Effective mass along ∇x from the ground state's density, in a body-centred tetragonal lattice with space group I4/m

In the infinite continuum, H = −∇² + (∇²√ρ)/√ρ has ground state √ρ, where

ρ = 1 − 0.25 C₁ − 0.2 C₂
C₁ = cos x cos y
C₂ = cos(2x + y) cos z + cos(x − 2y) cos z

The coordinates are the phases of the reciprocal basis vectors, in which ∇² = ∂x² + ∂y² + 1.5∂z². For small k along ∇x the lowest band is φ|k|². Bound φ = m/m*, which is also a mean-field condensate's superfluid fraction at this density.

Bounds are rounded outwards (lower ones down, upper ones up). Percentages come from the printed numbers.

For periodic u, the state √ρ exp(iκ(x + u)) has energy κ²J, where J = ⟨ρ|∇(x + u)|²⟩ is a mean over the cell. The best u is exact to order κ², so φ = min J. Subdivision and a term-by-term estimate prove 0.35 ≤ ρ ≤ 1.49, so φ ≥ 0.35. By Cauchy–Schwarz, any conserved current also gives a lower bound. A uniform one gives φ ≥ 1/⟨1/ρ⟩ ≥ 0.96, and straight streamlines (Leggett) the mean of each line's harmonic mean, φ ≥ 0.96. At fixed x, ρ averages to 1, so no u(x) improves on φ ≤ 1.

Any u has a residual r = ∇·ρ∇(x + u), and correcting it would lower J by exactly ⟨r (−∇·ρ∇)⁻¹ r⟩. Replacing ρ there by its extremes puts the minimum between J − R/0.35 and J − R/1.49, where R = ⟨r (−∇²)⁻¹ r⟩. These 24 waves are needed, with −∇²f = tf:

wave | t | mean square
f₁ = sin(x + y) | 2 | 1/2
f₂ = sin(x − y) | 2 | 1/2
f₃ = sin(2x + y) cos z | 6.5 | 1/4
f₄ = sin(x − 2y) cos z | 6.5 | 1/4
f₅ = sin x cos z | 2.5 | 1/4
f₆ = sin y cos z | 2.5 | 1/4
f₇ = sin 2x | 4 | 1/2
f₈ = sin 2y | 4 | 1/2
f₉ = sin(2x − y) cos z | 6.5 | 1/4
f₁₀ = sin(x + 2y) cos z | 6.5 | 1/4
f₁₁ = sin(2x + 2y) | 8 | 1/2
f₁₂ = sin(2x − 2y) | 8 | 1/2
f₁₃ = sin(3x − y) | 10 | 1/2
f₁₄ = sin(x + 3y) | 10 | 1/2
f₁₅ = sin 3x cos z | 10.5 | 1/4
f₁₆ = sin 3y cos z | 10.5 | 1/4
f₁₇ = sin(3x + 2y) cos z | 14.5 | 1/4
f₁₈ = sin(2x − 3y) cos z | 14.5 | 1/4
f₁₉ = sin(3x − y) cos 2z | 16 | 1/4
f₂₀ = sin(x + 3y) cos 2z | 16 | 1/4
f₂₁ = sin(4x + 2y) | 20 | 1/2
f₂₂ = sin(2x − 4y) | 20 | 1/2
f₂₃ = sin(4x + 2y) cos 2z | 26 | 1/4
f₂₄ = sin(2x − 4y) cos 2z | 26 | 1/4

∇x·∇C₁ = −0.5 f₁ − 0.5 f₂ and ∇x·∇C₂ = −2 f₃ − f₄. So u = 0 has r = 0.125 f₁ + 0.125 f₂ + 0.4 f₃ + 0.2 f₄ and R = 0.125²×(1/2)/2 + 0.125²×(1/2)/2 + 0.4²×(1/4)/6.5 + 0.2²×(1/4)/6.5 ≈ 0.015505, giving 0.955 ≤ φ ≤ 0.990, which gains nothing from below. Next vary u in f₁, f₂, f₃ and f₄.

−∇·(C₁∇f₁) = (1/2) f₇ + (1/2) f₈ + f₁₁
−∇·(C₂∇f₁) = (1/2) f₅ + (1/2) f₉ + (3/2) f₁₆ + (5/2) f₁₇
−∇·(C₁∇f₂) = (1/2) f₇ − (1/2) f₈ + f₁₂
−∇·(C₂∇f₂) = −(1/2) f₆ − (1/2) f₁₀ + (3/2) f₁₅ + (5/2) f₁₈
−∇·(C₁∇f₃) = (7/8) f₅ + (11/8) f₁₀ + (15/8) f₁₅ + (19/8) f₁₇
−∇·(C₂∇f₃) = (5/4) f₁₃ + (5/4) f₁₄ + 2 f₁₉ + 2 f₂₀ + (5/2) f₂₁ + (13/4) f₂₃
−∇·(C₁∇f₄) = −(7/8) f₆ + (11/8) f₉ − (15/8) f₁₆ + (19/8) f₁₈
−∇·(C₂∇f₄) = (5/4) f₁₃ − (5/4) f₁₄ + 2 f₁₉ − 2 f₂₀ + (5/2) f₂₂ + (13/4) f₂₄

With coefficients c₁, c₂, c₃ and c₄, J = 1 − 0.125 c₁ − 0.125 c₂ − 0.2 c₃ − 0.1 c₄ + c₁² + c₂² + 1.625 c₃² + 1.625 c₄². Near its minimum, u = 0.062 f₁ + 0.062 f₂ + 0.062 f₃ + 0.031 f₄ has J ≈ 0.984496 and
r = 0.001 f₁ + 0.001 f₂ − 0.003 f₃ − 0.0015 f₄ + 0.0197625 f₅ − 0.01298125 f₆ + 0.0155 f₇ + 0.01685625 f₉ + 0.0151125 f₁₀ + 0.0155 f₁₁ + 0.0155 f₁₂ + 0.02325 f₁₃ + 0.00775 f₁₄ + 0.0476625 f₁₅ + 0.00406875 f₁₆ + 0.0678125 f₁₇ + 0.04940625 f₁₈ + 0.0372 f₁₉ + 0.0124 f₂₀ + 0.031 f₂₁ + 0.0155 f₂₂ + 0.0403 f₂₃ + 0.02015 f₂₄.
Then R ≈ 0.000416 (its largest parts being 19% from f₁₇, 13% from f₁₅ and 10% from f₁₈), so 0.98330 ≤ φ ≤ 0.98422. The best u has the symmetry of ∇x·∇ρ, and all such waves up to a cutoff give:

symmetrized waves in u | J ≤ | φ ≥ | φ ≤ | width/(1 − φ) | time
10 with t ≤ 6.5 | 0.98439 | 0.98346 | 0.98418 | 4.5% | 1 ms
22 with t ≤ 10.5 | 0.98426 | 0.98366 | 0.98412 | 2.9% | 1 ms
50 with t ≤ 20 | 0.984060 | 0.983974 | 0.984040 | 0.41% | 1 ms
118 with t ≤ 38.5 | 0.9840269 | 0.9840212 | 0.9840256 | 0.028% | 2 ms
268 with t ≤ 66.5 | 0.98402446 | 0.98402430 | 0.98402442 | 0.00075% | 7 ms

So 1.01623494 ≤ m*/m ≤ 1.01623507. Second order in ρ − 1 gives 1 − 0.015505, which is provably too high, by about 2.9% of 1 − φ. Along ∇z, φ lies in [0.9952, 0.9953], so that direction is lighter.

Changing the modulation gives:

ρ | second order | certified φ
1 − 0.125 C₁ − 0.1 C₂ | 0.9961 | [0.9960, 0.9961]
1 − 0.2 C₂ | 0.9923 | [0.9922, 0.9923]
1 − 0.25 C₁ | 0.9922 | [0.9921, 0.9922]